A particle in a convex heptagon

The vertices are A(0, 0), B(5, 0), C(7, 3), D(6, 5), E(2, 5), F(1, 4) and G(0, 2). Bound the lowest eigenvalue λ of the continuum −∇² with hard walls.

Bounds are rounded outwards (lower ones down, upper ones up), and mean energies are rounded up. Gaps and errors come from the printed bounds.

Each side has a linear function d that vanishes on it, and a point's distance from it is d/|∇d|.

side | function | length | value at (7/2, 5/2) | length/distance
AB | d₁ = y | 5 | 5/2 | 2
BC | d₂ = 2y + 15 − 3x | √13 | 19/2 | 26/19
CD | d₃ = 17 − 2x − y | √5 | 15/2 | 2/3
DE | d₄ = 5 − y | 4 | 5/2 | 8/5
EF | d₅ = x + 3 − y | √2 | 4 | 1/2
FG | d₆ = 2x + 2 − y | √5 | 13/2 | 10/13
GA | d₇ = x | 2 | 7/2 | 4/7

The area is S = 28.5, the perimeter P = 20.492, and the last column adds up to Q = 7.4757. As d₁ + d₄ = 5, the inradius is R ≤ 5/(1 + 1) ≤ 2.500. With j = 2.4048255… the first zero of J₀, the classical inequalities for convex regions give:

name | inequality | bound
Hersch | λ ≥ (π/2R)² | 0.3947
Makai | λ ≥ (πP/4S)² | 0.3189
Faber–Krahn | λ ≥ πj²/S | 0.6374
Pólya–Szegő | λ ≤ j²Q/2S | 0.7585
Pólya | λ ≤ (πP/2S)² | 1.276

Next, |∇ψ|² = (1/10)(∂xψ + 3∂yψ)² + (1/10)(3∂xψ − ∂yψ)². The longest chords in these directions are (5/3)×(1, 3) (between E and (1/3, 0)) and (20/11)×(3, −1) (between F and (71/11, 24/11)). On a chord t×v, the squared derivative along v costs at least π²/t², so λ ≥ π²(9/250 + 121/4000) ≥ 0.6538.

Barta's bound is the infimum of −∇²φ/φ for a positive φ. With φ = d₁^0.7 d₂^0.5 d₃^0.7 d₄^0.6 d₅^0.3 d₆^0.1 d₇^0.9 that ratio is

0.21/d₁² + 3.25/d₂² + 1.05/d₃² + 0.24/d₄² + 0.42/d₅² + 0.45/d₆² + 0.09/d₇² − 1.4/(d₁d₂) + 0.98/(d₁d₃) + 0.84/(d₁d₄) + 0.42/(d₁d₅) + 0.14/(d₁d₆) − 2.8/(d₂d₃) + 1.2/(d₂d₄) + 1.5/(d₂d₅) + 0.8/(d₂d₆) + 2.7/(d₂d₇) − 0.84/(d₃d₄) + 0.42/(d₃d₅) + 0.42/(d₃d₆) + 2.52/(d₃d₇) − 0.36/(d₄d₅) − 0.12/(d₄d₆) − 0.18/(d₅d₆) − 0.54/(d₅d₇) − 0.36/(d₆d₇).

Exact Bernstein coefficients on 28 triangles show it to be at least 0.453. At (3, 2.8), where d = (2.8, 11.6, 8.2, 2.2, 3.2, 5.2, 3), it is 0.4550. This bound is below Faber–Krahn's.

Crouzeix–Raviart elements prove λ₂ ≥ 1.47, so Temple's bound is mean − variance/(1.47 − mean). The trial states are d₁d₂d₃d₄d₅d₆d₇ times a polynomial. The mean energy and variance below belong to the polynomial that is best for Temple, and Rayleigh's upper bound has its own.

degree | terms | mean | variance | Temple | Rayleigh | gap/Rayleigh | time
0 | 1 | 0.8627 | 0.30882 | 0.3541 | 0.8627 | 59% | 9 ms
1 | 3 | 0.82476 | 0.21543 | 0.4908 | 0.7810 | 37% | 10 ms
2 | 6 | 0.7977 | 0.1721 | 0.5417 | 0.7357 | 26% | 10 ms
4 | 15 | 0.8144 | 0.1465 | 0.5909 | 0.7094 | 17% | 20 ms
6 | 28 | 0.82923 | 0.13613 | 0.6167 | 0.7002 | 12% | 40 ms
8 | 45 | 0.8369 | 0.1298 | 0.6318 | 0.6968 | 9.3% | 60 ms

Lehmann–Goerisch with 786 quintic finite-element functions gives 0.6943633 ≤ λ ≤ 0.6943647. Measured from the latter, Temple's error at degree 8 is about 26 times Rayleigh's. At F, with 161.6°, ψ grows as r^1.11, but these polynomials as r².